Freezing one spin at a time: a lower bound for a wheel with 7 spokes in the Hubbard model

The eight sites have one orbital each, and the 14 bonds are 1–2–…–8, 1–7, 1–8, 2–8, 3–8, 4–8, 5–8 and 6–8. The Hamiltonian is H = −t Σ hᵢⱼ + U Σ nᵢ↑nᵢ↓, where hᵢⱼ = Σσ (c†ᵢσ cⱼσ + h.c.) hops along a bond. Here t = 1 and U = 2, so energies are in units of t.

We bound E₀, the lowest energy of this finite lattice model with six electrons, from below using only 8×8 matrices.

Bounds are rounded outwards (lower ones down, upper ones up), unless marked “about”. Gaps and percentages come from the printed numbers.

The one-electron levels are −3.828, −1.247 (twice), 0.445 (twice), 1.802 (twice) and 1.828, so six free electrons close a shell below a gap of 1.692. Minimizing the one-body part and the interaction separately gives about −12.64. From above, the best determinant found gives −10.3895 and a Lanczos vector of spin 0 over 3136 determinants gives E₀ ≤ −10.7337, a correlation energy of 0.3442.

Every multiplet has a state with three electrons of each spin. Write H = H↑ + H↓, where H↑ has the up spins' one-body terms and half of the interaction. The down electrons don't move in H↑ (a Falicov–Kimball model), so its minimum is found by freezing them on three sites, raising those by 1, and filling the lowest three levels. H↓ has the same minimum. There are 56 patterns, in 7 symmetry classes, and all were bounded in interval arithmetic in <0.01 s. A bond is cut if just one of its ends holds a frozen electron.

frozen on | equivalent patterns | bonds cut | moving electrons there | energy ≥
{1, 3, 8} | 7 | 9 | 0.76 | −5.4138
{1, 3, 5} | 7 | 9 | 0.73 | −5.3940
{1, 4, 8} | 7 | 9 | 0.78 | −5.3890
{1, 2, 8} | 7 | 7 | 0.80 | −5.3820
{1, 2, 4} | 14 | 7 | 0.76 | −5.3702
{1, 2, 3} | 7 | 5 | 0.81 | −5.3474
{1, 2, 5} | 7 | 7 | 0.88 | −5.3102

With {1, 3, 8} frozen, the filled levels are −3.366, −1.048 and −1, and the next is 0.469. No pattern cuts more than its nine bonds. Before rounding, the filled levels add up to the table's first energy, so E₀ ≥ 2×(−5.4138) = −10.8276. That closes 95% of the distance from −12.64 to the upper bound and leaves 27% of the correlation energy.

Nothing yet makes the frozen and the moving electrons share one density, as the two spins do at Sᶻ = 0 in any multiplet. Adding Σ wᵢ(nᵢ↑ − nᵢ↓) to H↑ and subtracting it from H↓ leaves H unchanged, and keeps the halves mirror images. A moving electron now pays wᵢ and a frozen one −wᵢ. The table gives mean densities per spin and site for the pattern above, each rounded on its own, and tuned values of w, with w₁ = 0.

equivalent sites | frozen | moving | trial state | w
1, 2, 3, 4, 5, 6, 7 | 2/7 | 0.39 | 0.38 | 0
8 | 1 | 0.27 | 0.33 | −0.02

lowest patterns now | bonds cut | filled levels' sum ≥ | Σw over the pattern | energy ≥
{1, 3, 5} | 9 | −5.4010 | 0 | −5.4010
{1, 3, 8} | 9 | −5.4192 | −0.02 | −5.3992
{1, 2, 4} | 7 | −5.3773 | 0 | −5.3773
{1, 4, 8} | 9 | −5.3944 | −0.02 | −5.3744
{1, 2, 8} | 7 | −5.3874 | −0.02 | −5.3674
{1, 2, 3} | 5 | −5.3548 | 0 | −5.3548

So E₀ ≥ 2×(−5.4010) = −10.8020, and the gap shrinks by 27%, to 20% of the correlation energy. For other U and electron numbers N the same steps give:

U | N | a lowest pattern at w = 0 | bonds cut | E₀ ≥ | with tuned w | E₀ ≤ (determinant)
−4 | 6 | {1, 3, 5} | 9 | −19.262 | −19.119 | −17.456
0.5 | 6 | {1, 3, 8} | 9 | −12.126 | −12.112 | −12.080
4 | 6 | {1, 3, 5} | 9 | −9.608 | −9.590 | −8.214
8 | 6 | {1, 2, 4} | 7 | −8.333 | −8.228 | −6.063
16 | 6 | {1, 2, 4} | 7 | −7.382 | −7.232 | −4.702
2 | 2 | {1} | 3 | −7.502 | −7.379 | −7.330
2 | 4 | {1, 4} | 6 | −9.781 | −9.667 | −9.433
2 | 8 | {1, 3, 5, 8} | 10 | −9.050 | −8.701 | −7.988
2 | 10 | {1, 2, 4, 5, 8} | 7 | −5.418 | −4.940 | −4.438
2 | 12 | {1, 2, 3, 4, 6, 8} | 6 | 0.887 | 0.988 | 1.388